Ground-state bootstrap of a circuit of four Josephson junctions on three islands

Superconducting islands 1, 2 and 3 and the ground, 0, are joined by the junctions 1–2, 1–3, 2–0 and 2–3 (flux phase π). A junction of the default area, 1, has capacitance C and Josephson energy 0.5, in units of e²/2C. A further capacitance C joins each of 1–0, 2–0 and 3–0. H = 4nᵀc⁻¹n + V, where c is the capacitance matrix in units of C, nⱼ = −i ∂/∂φⱼ counts Cooper pairs, with no cut-off, and
  V = −0.5 cos φ₂ − 0.5 cos(φ₁ − φ₃) − 0.5 cos(φ₁ − φ₂) + 0.5 cos(φ₂ − φ₃).
Bound the ground energy E₀ on both sides.

Bounds, including derived ones, are rounded outwards (lower ones down, upper ones up). Gaps and growth factors come from the printed numbers.

Here c = [3, −1, −1; −1, 4, −1; −1, −1, 3], so the charging energy is (11n₁² + 8n₁n₂ + 10n₁n₃ + 8n₂² + 8n₂n₃ + 11n₃²)/6. The ground state is invariant under (φ₁, φ₂, φ₃) → (−φ₁, −φ₂, −φ₃) and (φ₁, φ₃) → (φ₃ + π, φ₁ + π). For an angle θ, write i[H, θ] = 2κm with [θ, m] = i, and V′ = i[m, V]. The stationarity of m sin tθ is the recursion 2κt⟨m cos tθ m⟩ = ⟨V′ sin tθ⟩ − ½κt³⟨cos tθ⟩. For instance, at t = 1:
  θ = φ₁ − φ₃: κ = 2, m = 0.5n₁ − 0.5n₃, V′ = 0.5 sin(φ₁ − φ₃) + 0.25 sin(φ₁ − φ₂) − 0.25 sin(φ₂ − φ₃)
    ⟨m cos θ m⟩ = (2 − 8⟨cos(φ₁ − φ₃)⟩ − ⟨cos(φ₁ − φ₂)⟩ + ⟨cos(φ₂ − φ₃)⟩ − 2⟨cos(2φ₁ − 2φ₃)⟩ − ⟨cos(2φ₁ − φ₂ − φ₃)⟩ + ⟨cos(φ₁ + φ₂ − 2φ₃)⟩)/32
  θ = φ₁ − φ₂: κ = 11/6, m = (7n₁ − 4n₂ + n₃)/11, V′ = (−4 sin φ₂ + 6 sin(φ₁ − φ₃) + 11 sin(φ₁ − φ₂) + 5 sin(φ₂ − φ₃))/22
    ⟨m cos θ m⟩ = (33 + 12⟨cos φ₁⟩ − 15⟨cos(φ₁ − φ₃)⟩ − 121⟨cos(φ₁ − φ₂)⟩ + 18⟨cos(φ₂ − φ₃)⟩ − 12⟨cos(φ₁ − 2φ₂)⟩ − 18⟨cos(2φ₁ − φ₂ − φ₃)⟩ − 33⟨cos(2φ₁ − 2φ₂)⟩ + 15⟨cos(φ₁ − 2φ₂ + φ₃)⟩)/484

For a real periodic F, H is the local energy ε = (H exp F)/exp F plus a positive form in the operators ∂ⱼ − ∂ⱼF. Take
  F = 0.27 cos φ₂ + 0.16 cos(φ₁ − φ₃) + 0.2 cos(φ₁ − φ₂) − 0.2 cos(φ₂ − φ₃)
  ∂₁F = −0.16 sin(φ₁ − φ₃) − 0.2 sin(φ₁ − φ₂)
  ∂₂F = −0.27 sin φ₂ + 0.2 sin(φ₁ − φ₂) + 0.2 sin(φ₂ − φ₃)
  ∂₃F = 0.16 sin(φ₁ − φ₃) − 0.2 sin(φ₂ − φ₃)
  ε = (−2213 − 540 cos φ₁ − 2100 cos φ₂ + 540 cos φ₃ − 2200 cos(φ₁ − φ₃) − 1520 cos(φ₁ − φ₂) + 729 cos 2φ₂ + 1520 cos(φ₂ − φ₃) + 540 cos(φ₁ − 2φ₂) − 540 cos(2φ₂ − φ₃) + 384 cos(2φ₁ − 2φ₃) + 480 cos(2φ₁ − φ₂ − φ₃) + 550 cos(2φ₁ − 2φ₂) − 480 cos(φ₁ + φ₂ − 2φ₃) − 500 cos(φ₁ − 2φ₂ + φ₃) + 550 cos(2φ₂ − 2φ₃))/15000
A sum of squares proves ε ≥ −0.42, so E₀ ≥ −0.42.

At level L, an operator O combines products of up to L of V's exponentials, and of up to L − 1 with one nⱼ. Every state has ⟨O†O⟩ ≥ 0, and the ground state is stationary and has ⟨O†[H, O]⟩ ≥ 0 too. The least and greatest ⟨H⟩ that they allow bound E₀, by exactly checked semidefinite duals. The gap is from the lower bound to the best trial energy, relative to the energy gained from V, −E₀ ≈ 0.241.

L | operators | lower, from ⟨O†O⟩ alone | lower | upper | gap | seconds
1 | 12 | −0.385 | −0.281 | none | 0.17 | 0.1
2 | 62 | −0.2444 | −0.24114 | 1.009 | 0.0013 | 2

Trial states give E₀ ≤ −0.102 (a product state) and E₀ ≤ −0.24083 (all |nⱼ| ≤ 9). The bootstrap's upper bound can't pass about 0.26, the ground energy with n shifted by (0.5, 0.5, 0.5), whose commutators are the same. With constraints left out at level 2:

restriction | lower | distance from the best trial energy grows by
no exponential multiplies an nⱼ | −0.2458 | ×16
only multiples of one term's angle | −0.2425 | ×5.4
⟨O†[H, O]⟩ ≥ 0 only at level 1, stationarity kept | −0.2440 | ×10
no new operator uses φ₁ − φ₃ | −0.2438 | ×9.6
no new operator uses φ₁ − φ₂ or φ₂ − φ₃ | −0.255 | ×46

The constraints bound other means too. The last two columns are uncertified.

mean of | certified at level 2, with ⟨H⟩ ≤ the trial energy | an optimum of ⟨O†O⟩ ≥ 0 at level 1 | product state
cos(φ₁ − φ₂) | [0.1808, 0.1877] | 0.26 | 0.030
cos(φ₁ − φ₃) | [0.1546, 0.1641] | 0.22 | −0.0065
cos φ₂ | [0.335, 0.353] | 0.47 | 0.38
n₁² | [0.0380, 0.0403] | 0.048 | 0.0033
n₁n₂ | [−0.0213, −0.0197] | −0.020 | 0 within 10⁻⁴

O = −sin φ₂ − 0.1 sin(φ₁ − φ₂) − 0.1 sin(φ₂ − φ₃) has zero mean, ⟨O[H, O]⟩ ≤ 0.699 and ⟨O²⟩ ≥ 0.477, so E₁ − E₀ ≤ 1.466 (diagonalization gives 1.350). With a flux phase of 0 on junction 2–3 instead, level 2 and a trial state put E₀ in [−0.3323, −0.3312], lower by at least 0.0900. Second-order perturbation theory gives −0.2926, which is provably too low.